Which solvable potential comes closest to a sum of two powers?

In the continuum in three dimensions, H = −∇² + V(r) (ħ = 1, mass ½), with V(r) = r² − 1/√r. With n radial nodes, bound the levels (n = 0, ℓ = 0), (n = 0, ℓ = 1), (n = 1, ℓ = 0) and (n = 0, ℓ = 2) by pointwise comparison with solvable potentials. Errors, in brackets, are relative to the kinetic energy.

Bounds are rounded outwards (lower ones down, upper ones up). Errors and the gap come from the printed numbers.

Let U be V plus the centrifugal term. If U − W ≥ c everywhere, min–max puts each level above c plus W's level, and U − W ≤ c puts it below. Each c is proved in interval arithmetic, for rounded parameters. Only some of the forms tried are listed. On each side the last is the best, leaving aside any that barely improves on a simpler one. Errors are measured from the middle of the node count's interval.

For n = 0, ℓ = 0, U = r² − 1/√r, and a validated node count gives 1.9632 < E < 1.9633, with a kinetic energy near 1.64.
- The Coulomb form, W = s(s − 1)/r² − b/r, has the level −b²/(2n + 2s)². With s = 1 and b = 2.12: W = −2.12/r and U − W ≥ 2.107, tightest at r ≈ 0.94. Adding −(2.12/2)² ≈ −1.124 gives E ≥ 0.98 (60%).
- The pseudoharmonic form, W = s(s − 1)/r² + b²r², has the level b(4n + 2s + 1). With s = 0.86 and b = 1: W = −0.1204/r² + r² and U − W ≥ −0.957, tightest at r ≈ 0.62. Adding 1·2.72 ≈ 2.720 gives E ≥ 1.76 (12%).
- The Pöschl–Teller form, W = α²s(s − 1)/sinh²(αr) − α²b(b + 1) sech²(αr), has the level −α²(b − s − 2n)² if b > s + 2n. With α = 0.26, s = 0.93 and b = 16.5: W = −0.00440076/sinh²(0.26r) − 19.5195 sech²(0.26r) and U − W ≥ 18.2862, tightest at r ≈ 0.46 and 1.5. Adding −(0.26·15.57)² ≈ −16.3879 gives E ≥ 1.898 (4.0%).
- From below, the search found no gain from moving s away from 1 in the Coulomb form.
- Oscillator, with s = 1 and b = 1.08: W = 1.1664r² and U − W ≤ −1.152, tightest at r ≈ 1.2. Adding 1.08·3 ≈ 3.240 gives E ≤ 2.09 (7.7%).
- From above, the search found no gain from moving s away from 1 in the oscillator form.
The gap is 12%. This is how far the two best curves lie from U:
r | 0.28 | 0.59 | 1 | 1.6 | 2.1
probability inside r | 2% | 15% | 47% | 86% | 98%
Pöschl–Teller, below | 0.148 | 0.013 | 0.035 | 0.003 | 0.135
oscillator, above | 0.751 | 0.208 | 0.014 | 0.065 | 0.272

For n = 0, ℓ = 1, U = r² − 1/√r + 2/r², and a validated node count gives 4.1423 < E < 4.1424, with a kinetic energy near 2.61.
- Pseudoharmonic, with s = 1.89 and b = 1: W = 1.6821/r² + r² and U − W ≥ −0.6923, tightest at r ≈ 1.2. Adding 1·4.78 ≈ 4.7800 gives E ≥ 4.087 (2.1%).
- Pöschl–Teller, with α = 0.11, s = 1.95 and b = 86.4: W = 0.02241525/sinh²(0.11r) − 91.371456 sech²(0.11r) and U − W ≥ 90.4248, tightest at r ≈ 2.1. Adding −(0.11·84.45)² ≈ −86.29481 gives E ≥ 4.129 (0.51%).
- Oscillator, with s = 2 and b = 1.04: W = 2/r² + 1.0816r² and U − W ≤ −0.9992, tightest at r ≈ 1.6. Adding 1.04·5 ≈ 5.2000 gives E ≤ 4.201 (2.2%).

For n = 1, ℓ = 0, U = r² − 1/√r, and a validated node count gives 6.1010 < E < 6.1011, with a kinetic energy near 3.61.
- Pseudoharmonic, with s = 0.86 and b = 1: W = −0.1204/r² + r² and U − W ≥ −0.957, tightest at r ≈ 0.62. Adding 1·6.72 ≈ 6.720 gives E ≥ 5.76 (9.4%).
- Pöschl–Teller, with α = 0.15, s = 0.94 and b = 48.3: W = −0.001269/sinh²(0.15r) − 53.576775 sech²(0.15r) and U − W ≥ 52.3143, tightest at r ≈ 0.39 and 2.3. Adding −(0.15·45.36)² ≈ −46.2944 gives E ≥ 6.019 (2.3%).
- Oscillator, with s = 1 and b = 1.03: W = 1.0609r² and U − W ≤ −0.942, tightest at r ≈ 1.8. Adding 1.03·7 ≈ 7.210 gives E ≤ 6.27 (4.7%).

For n = 0, ℓ = 2, U = r² − 1/√r + 6/r², and a validated node count gives 6.22998 < E < 6.22999, with a kinetic energy near 3.60.
- Pseudoharmonic, with s = 2.9 and b = 1: W = 5.51/r² + r² and U − W ≥ −0.5993, tightest at r ≈ 1.6. Adding 1·6.8 ≈ 6.8000 gives E ≥ 6.200 (0.83%).
- Pöschl–Teller, with α = 0.067, s = 2.95 and b = 228: W = 0.0258229725/sinh²(0.067r) − 234.379668 sech²(0.067r) and U − W ≥ 233.57843, tightest at r ≈ 1.3. Adding −(0.067·225.05)² ≈ −227.35664 gives E ≥ 6.2217 (0.23%).
- Oscillator, with s = 3 and b = 1.03: W = 6/r² + 1.0609r² and U − W ≤ −0.9424, tightest at r ≈ 1.8. Adding 1.03·7 ≈ 7.2100 gives E ≤ 6.268 (1.1%).

By these comparisons, the step from (n = 0, ℓ = 1) up to (n = 1, ℓ = 0) is between 1.81 and 2.15, which proves their order.